Ground-state bootstrap of two coupled Kerr oscillators

Bosonic modes a and b have, with no cut-off on the number of quanta,
  H = a†²a² − 2a†a + b†²b² − 2b†b − 0.5(a†b† + ab).
Bound its lowest eigenvalue E₀ on both sides.

Bounds, including derived ones, are rounded outwards (lower ones down, upper ones up). Widths, growth factors and percentages come from the printed numbers, and keep two significant digits.

H conserves a†a − b†b. Means are taken in a ground state, averaged over all phase rotations that fix H, (a, b) → (b, a) and complex conjugation, so they are real. The equations of motion are
  [a, H] = 2a†a² − 2a − 0.5b†
  [b, H] = 2b†b² − 0.5a† − 2b
Stationarity, ⟨[O, H]⟩ = 0, gives
  O = ab: 2⟨a†a²b⟩ + 2⟨b†ab²⟩ − 0.5⟨a†a⟩ − 4⟨ab⟩ − 0.5⟨b†b⟩ − 0.5 = 0
No operator lowers the ground energy, so ⟨O†[H, O]⟩ ≥ 0:
  O = a: −2⟨a†²a²⟩ + 2⟨a†a⟩ + 0.5⟨ab⟩ ≥ 0
  O = a†: 2⟨a†²a²⟩ + 2⟨a†a⟩ − 0.5⟨ab⟩ − 2 ≥ 0
  O = a†a: 0.5⟨ab⟩ ≥ 0
  O = a†b: 2⟨a†²b†a²b⟩ − 2⟨a†b†²ab²⟩ + 0.5⟨a†a²b⟩ + 4⟨a†b†ab⟩ − 0.5⟨b†ab²⟩ − 2⟨b†²b²⟩ + ⟨ab⟩ ≥ 0

For a short certificate, H equals −5.5 + Σ v†Gv, where the positive pivots of G's Gaussian elimination show that it is a sum of squares:
  v = (ab, b†b, a†a, a†b†, 1), G = [0.0701, 0.152, 0.1795, −0.0394, −0.6; 0.152, 0.9866, −0.08285, −0.122, −1.53375; 0.1795, −0.08285, 0.88, −0.0897, −1.4878; −0.0394, −0.122, −0.0897, 0.0273, 0.3717; −0.6, −1.53375, −1.4878, 0.3717, 5.4459], pivots ≈ 0.070, 0.66, 0.081, 3.2×10⁻⁴, 0.054
    v†Gv = 0.88a†²a² + 0.0898(a†²b†a + a†a²b) − 0.0394(a†²b†² + a²b²) − 0.0683a†b†ab + 0.03(a†b†²b + b†ab²) + 0.9866b†²b² − 2.0683a†a − 0.44(a†b† + ab) − 2.0536b†b + 5.4732
  v = (a², b†a, b†²), G = [0.12, −0.0898, 0.0394; −0.0898, 0.0683, −0.03; 0.0394, −0.03, 0.0134], pivots ≈ 0.12, 0.0011, 2.2×10⁻⁴
    v†Gv = 0.12a†²a² − 0.0898(a†²b†a + a†a²b) + 0.0394(a†²b†² + a²b²) + 0.0683a†b†ab − 0.03(a†b†²b + b†ab²) + 0.0134b†²b² + 0.0683a†a − 0.06(a†b† + ab) + 0.0536b†b + 0.0268
So E₀ ≥ −5.5. With squares only, the optimum has ⟨(a†a − 1)(a†a − 2)⟩ = −0.012, which no whole number of quanta allows. Imposing the sign of such products, near the mean numbers that diagonalization gives for the Kerr modes and their total, closes 0.32% of its distance from the best upper bound found below.

By themselves, squares O†O with O above degree 2 add nothing, since their leading terms can't cancel. They count in the rows that impose both ⟨O†O⟩ ≥ 0 and ⟨O†[H, O]⟩ ≥ 0, which do not use the products. The table has the least and greatest ⟨H⟩ that the constraints allow, for all O up to a degree, from exactly checked semidefinite duals. The width between them is relative to 2.15, the best upper bound's gain over the best coherent state, whose energy is about −3.125.

constraints | free moments | lower | upper | width | seconds
squares only | 6 | −5.43558 | none | — | 0.02
squares and such products | 6 | −5.43505 | none | — | 0.04
both, degree 2 | 8 | −5.42 | −1.65 | 1.8 | 0.04
both, degree 3 | 13 | −5.38 | −4.66 | 0.33 | 0.08
both, degree 4 | 19 | −5.270792 | −4.96 | 0.14 | 0.2
both, degree 5 | 26 | −5.27075132 | −5.27075131 | 4.7×10⁻⁹ | 0.6

A trial state with 30 oscillator states a mode gives E₀ ≤ −5.27075131. With constraints left out at degree 4, each bound's distance from the opposite end of the best interval, [−5.27075132, −5.27075131], grows by the factor in brackets:

restriction | lower | upper
O above degree 2 only annihilates | −5.371 (×2500) | −1.77 (×11)
O above degree 2 has at most one creation operator | −5.356 (×2100) | −2.96 (×7.4)
no O above degree 2 mixes modes | −5.352 (×2000) | −3.62 (×5.3)
⟨O†[H, O]⟩ ≥ 0 only to degree 3, stationarity kept | −5.270792 (×1.0) | −4.95 (×1.0)
⟨O†O⟩ only to degree 3 | −5.343 (×1800) | −4.90 (×1.2)

With ⟨H⟩ at most the trial state's energy, the constraints bound other means, beside uncertified values.

mean of | certified at degree 4 | an optimum with squares only
a†a | [1.6682, 1.6694] | 1.68
a†²a² | [1.4540, 1.4563] | 1.34
a†b† + ab | [3.01148, 3.01188] | 2.82
a†b†ab | [3.1223, 3.1256] | 3.02

The best coherent state, rounded to a = 1.1 and b = 1.1, gives E₀ ≤ −3.121. On the Fock states |0, 0⟩, |1, 1⟩, |2, 2⟩, |3, 3⟩, |4, 4⟩,
  H = [0, −0.5, 0, 0, 0; −0.5, −4, −1, 0, 0; 0, −1, −4, −1.5, 0; 0, 0, −1.5, 0, −2; 0, 0, 0, −2, 8],
and the vector (0.08, 0.82, 1, 0.3, 0.05) gives E₀ ≤ −5.27025. The ratio ⟨a†²a²⟩/⟨a†a⟩² is in [0.5217, 0.5234], so the number distribution is narrower than Poisson's. The covariance of a†a and b†b is positive, in [0.3354, 0.3428].